Ground-state bootstrap of a Fermi–Pasta–Ulam–Tsingou chain with fixed ends

On the whole of ℝ², with ħ = 1, H = ½(p_x² + p_y²) + V and
  V = 0.1[x⁴ + (y − x)⁴ + y⁴].
Bound the ground energy E₀ on both sides.

Bounds, including derived ones, are rounded outwards (lower ones down, upper ones up). Widths, growth factors and percentages come from the printed numbers, and keep two significant digits.

Expanded, V = 0.2x⁴ − 0.4x³y + 0.6x²y² − 0.4xy³ + 0.2y⁴. The ground state is invariant under (x, y) → (−x, −y) and (x, y) → (y, x). The partial derivatives of V are
  V_x = 0.8x³ − 1.2x²y + 1.2xy² − 0.4y³
  V_y = −0.4x³ + 1.2x²y − 1.2xy² + 0.8y³
Stationarity, ⟨[H, O]⟩ = 0, gives
  O = xp_x: ⟨p_x²⟩ = 0.8⟨x⁴⟩ − 1.2⟨x³y⟩ + 1.2⟨x²y²⟩ − 0.4⟨xy³⟩
So E₀ = ⟨ε⟩, with ε = 0.6x⁴ − 1.2x³y + 1.8x²y² − 1.2xy³ + 0.6y⁴.

Every state has ⟨O†O⟩ ≥ 0, and the ground state also has ⟨O†[H, O]⟩ ≥ 0, as O cannot lower its energy. For O = ∂_x + W, with a polynomial W, these are ⟨P⟩ ≥ 0 and ⟨N⟩ ≥ 0, where
  P = xV_x + W² − W_x, N = ½V_xx − 2WV_x + 0.5|∇W|², and likewise in the other variables.

From below:
  O = ∂_x + 0.8x − 0.2y: P₁ = 0.8x⁴ − 1.2x³y + 1.2x²y² − 0.4xy³ + 0.64x² − 0.32xy + 0.04y² − 0.8
  O = ∂_y − 0.2x + 0.8y: P₂ = −0.4x³y + 1.2x²y² − 1.2xy³ + 0.8y⁴ + 0.04x² − 0.32xy + 0.64y² − 0.8
  ε − 0.5P₁ − 0.5P₂ = 0.2x⁴ − 0.4x³y + 0.6x²y² − 0.4xy³ + 0.2y⁴ − 0.34x² + 0.32xy − 0.34y² + 0.8
This equals 0.63 + vᵀGv, where the positive pivots of G's Gaussian elimination show that it is a sum of squares:
  v = (y², xy, x², 1), G = [0.2, −0.2, 0.19, −0.17; −0.2, 0.22, −0.2, 0.16; 0.19, −0.2, 0.2, −0.17; −0.17, 0.16, −0.17, 0.17], pivots ≈ 0.20, 0.020, 0.015, 0.0079
Hence E₀ ≥ 0.63.

From above:
  O = ∂_x + 1.5x − 0.2y: N₃ = −2.4x⁴ + 3.92x³y − 4.08x²y² + 1.68xy³ − 0.16y⁴ + 1.2x² − 1.2xy + 0.6y² + 1.145
  O = ∂_y − 0.2x + 1.5y: N₄ = −0.16x⁴ + 1.68x³y − 4.08x²y² + 3.92xy³ − 2.4y⁴ + 0.6x² − 1.2xy + 1.2y² + 1.145
  −ε − 0.35N₃ − 0.35N₄ = 0.296x⁴ − 0.76x³y + 1.056x²y² − 0.76xy³ + 0.296y⁴ − 0.63x² + 0.84xy − 0.63y² − 0.8015
This equals −1.16 + vᵀGv:
  v = (y², xy, x², 1), G = [0.296, −0.38, 0.27, −0.315; −0.38, 0.516, −0.38, 0.42; 0.27, −0.38, 0.296, −0.315; −0.315, 0.42, −0.315, 0.3585], pivots ≈ 0.30, 0.028, 0.010, 0.0064
Hence E₀ ≤ 1.16.

Give weight 1 to x and y and weight 2 to each momentum. Both conditions, for all O up to a total weight, and stationarity, for products of two such O, form a semidefinite program in the moments. Its least and greatest ⟨H⟩ bound E₀, and its duals are checked exactly. The width between the bounds is relative to the zero-point energy, E₀ − min V ≈ 0.833.

constraints | free moments | lower | upper | width | seconds
⟨V⟩ with position moments only | 5 | 0 | none | — | 0.03
weight 2, without ⟨O†[H, O]⟩ ≥ 0 | 5 | 0.664 | none | — | 0.03
weight 2 (8 operators) | 5 | 0.664 | 1.087 | 0.51 | 0.05
weight 3 (16 operators) | 10 | 0.8311 | 0.849 | 0.021 | 0.09
weight 4 (30 operators) | 16 | 0.8326387 | 0.83279 | 1.8×10⁻⁴ | 0.1
weight 5 (50 operators) | 25 | 0.832642115 | 0.83264234 | 2.7×10⁻⁷ | 0.3

Trial states give E₀ ≤ 0.904 (Hartree product) and E₀ ≤ 0.832642126 (44 oscillator states a variable). The bootstrap's upper bound passes the first at weight 3.

With constraints left out at weight 4, each bound's distance from the opposite end of the best interval, [0.832642115, 0.832642126], grows by the factor in brackets:

restriction | lower | upper
momenta appear in no product | 0.8278 (×1400) | 1.085 (×1700)
no product of two momenta | 0.832589 (×16) | 0.83283 (×1.3)
⟨O†O⟩ only without momenta | 0.739 (×27000) | 0.8383 (×38)
⟨O†[H, O]⟩ ≥ 0 only to weight 3, stationarity kept | 0.8311 (×450) | 0.849 (×110)
⟨O†O⟩ only to weight 3 | 0.83201 (×180) | 0.8370 (×29)

The same constraints bound other means. The further columns are uncertified.

mean of | certified at weight 4 | a loose optimum at weight 2, without ⟨O†[H, O]⟩ ≥ 0 | Hartree product state
x² | [0.50878, 0.50907] | 0.61 | 0.42
xy | [0.15985, 0.16005] | 0.16 | 0 within 10⁻⁴
x⁴ | [0.71943, 0.71969] | 0.62 | 0.49
p_x² | [0.55509, 0.55520] | 0.44 | 0.60

The covariance of x and y is in [0.15985, 0.16005], so they are correlated. The variance of x is at least 0.508, so the dipole sum rule makes its polarizability at least 4 × 0.508² ≥ 1.032. A Gaussian with variances 0.41 and 0.41 gives E₀ ≤ 0.9124, above the best upper bound by 9.6% of the zero-point energy.